Bounding H² instead of H: a compass model on a tetrahedron

Each site has a spin ½ with Pauli matrices X, Y, Z, and a string is a product of these. Enclose the lowest eigenvalue E₀ of
  (a) H = −3X₁X₂ − Z₁Z₃ − Y₁Y₄ − Y₂Y₃ − 3Z₂Z₄ − 3X₃X₄
  (b) H = 2Z₁Z₂ + Y₁Y₃ + X₁X₄ + X₂X₃ + Y₂Y₄ + 4Z₃Z₄

Bounds are rounded outwards (lower ones down, upper ones up). Percentages come from the rounded numbers as printed.

(a) A sum Σ aP of mutually anticommuting strings squares to Σ a², so it is at least −√(Σ a²). Splitting the terms into such groups,
  −3X₁X₂ − Z₁Z₃ − Y₂Y₃ ≥ −√(9 + 1 + 1) = −√11
  −3X₃X₄ − 3Z₂Z₄ − Y₁Y₄ ≥ −√(9 + 9 + 1) = −√19
and E₀ ≥ −√11 − √19 ≥ −7.6756.

In H², only commuting pairs leave cross terms:
  2(−3X₁X₂)(−3X₃X₄) = 18X₁X₂X₃X₄
  2(−Z₁Z₃)(−3Z₂Z₄) = 6Z₁Z₂Z₃Z₄
  2(−Y₁Y₄)(−Y₂Y₃) = 2Y₁Y₂Y₃Y₄
So H² = 30 + 18X₁X₂X₃X₄ + 6Z₁Z₂Z₃Z₄ + 2Y₁Y₂Y₃Y₄.

Grouping again,
  18X₁X₂X₃X₄ + 6Z₁Z₂Z₃Z₄ + 2Y₁Y₂Y₃Y₄ ≤ 26 (term by term)
Thus H² ≤ 56 and E₀ ≥ −2√14 ≥ −7.4834.

For an upper bound, take these blocks side by side (unnormalized, with Z = 1 on ↑):
  5|↑↑⟩ + 4|↑↓⟩ + 4|↓↑⟩ + 5|↓↓⟩ on sites 1 and 3, with ⟨X₁⟩ = ⟨X₃⟩ = 40/41, ⟨Y₁⟩ = ⟨Y₃⟩ = 0, ⟨Z₁Z₃⟩ = 9/41
  5|↑↑⟩ + 3|↑↓⟩ + 3|↓↑⟩ + 5|↓↓⟩ on sites 2 and 4, with ⟨X₂⟩ = ⟨X₄⟩ = 15/17, ⟨Y₂⟩ = ⟨Y₄⟩ = 0, ⟨Z₂Z₄⟩ = 8/17
A term's mean is the product of its parts' means in the blocks. This gives ⟨H⟩ = −3·(40/41)·(15/17) − 9/41 − 3·(8/17) − 3·(40/41)·(15/17) = −4737/697 ≤ −6.7962.

Hence −7.4834 ≤ E₀ ≤ −6.7962, a gap of 10% of the trial energy's depth below the spectrum's mean (at 0). Numerically (uncertified) E₀ ≈ −7.4833, so the upper bound has all of the slack, but for rounding.

(b) Grouping the terms,
  2Z₁Z₂ + X₂X₃ + Y₁Y₃ ≥ −√(4 + 1 + 1) = −√6
  X₁X₄ + 4Z₃Z₄ + Y₂Y₄ ≥ −√(1 + 16 + 1) = −3√2
and E₀ ≥ −3√2 − √6 ≥ −6.6922.

The cross terms are
  2(2Z₁Z₂)(4Z₃Z₄) = 16Z₁Z₂Z₃Z₄
  2(Y₁Y₃)(Y₂Y₄) = 2Y₁Y₂Y₃Y₄
  2(X₁X₄)(X₂X₃) = 2X₁X₂X₃X₄
So H² = 24 + 16Z₁Z₂Z₃Z₄ + 2Y₁Y₂Y₃Y₄ + 2X₁X₂X₃X₄.

Grouping again,
  2X₁X₂X₃X₄ + 16Z₁Z₂Z₃Z₄ + 2Y₁Y₂Y₃Y₄ ≤ 20 (term by term)
Thus H² ≤ 44 and E₀ ≥ −2√11 ≥ −6.6333.

For an upper bound, start from the uniform mixture with Z₁Z₂ = Z₃Z₄ = −1. With c = cos θ and s = sin θ, U = exp(iθG/2) has U†PU = cP + i·sPG if P anticommutes with G. Apply U in turn for
  G = Y₁X₃Z₄, c₁ = 40/41, s₁ = 9/41
  G = Z₁X₂Y₄, c₂ = 40/41, s₂ = 9/41
  G = Z₁Y₂X₃, c₃ = 40/41, s₃ = −9/41
  G = Y₁Z₂X₄, c₄ = 40/41, s₄ = −9/41
Only products of the fixed strings have nonzero means in the starting state, so ⟨Z₁Z₂⟩ = ⟨Z₃Z₄⟩ = −c₁c₂c₃c₄ − s₁s₂s₃s₄ = −2566561/2825761, ⟨Y₁Y₃⟩ = −s₁c₂ = −360/1681, ⟨X₁X₄⟩ = −s₁s₂s₃c₄ + c₁c₂c₃s₄ = −546840/2825761, ⟨X₂X₃⟩ = c₁c₂s₃c₄ − s₁s₂c₃s₄ = −546840/2825761, ⟨Y₂Y₄⟩ = −c₁s₂ = −360/1681. This gives ⟨H⟩ = 2·(−2566561/2825761) − 360/1681 − 546840/2825761 − 546840/2825761 − 360/1681 + 4·(−2566561/2825761) ≤ −6.2649.

Hence −6.6333 ≤ E₀ ≤ −6.2649, a gap of 5.9% of the trial energy's depth below the spectrum's mean (at 0). Numerically E₀ ≈ −6.6332, so the upper bound has all of the slack, but for rounding.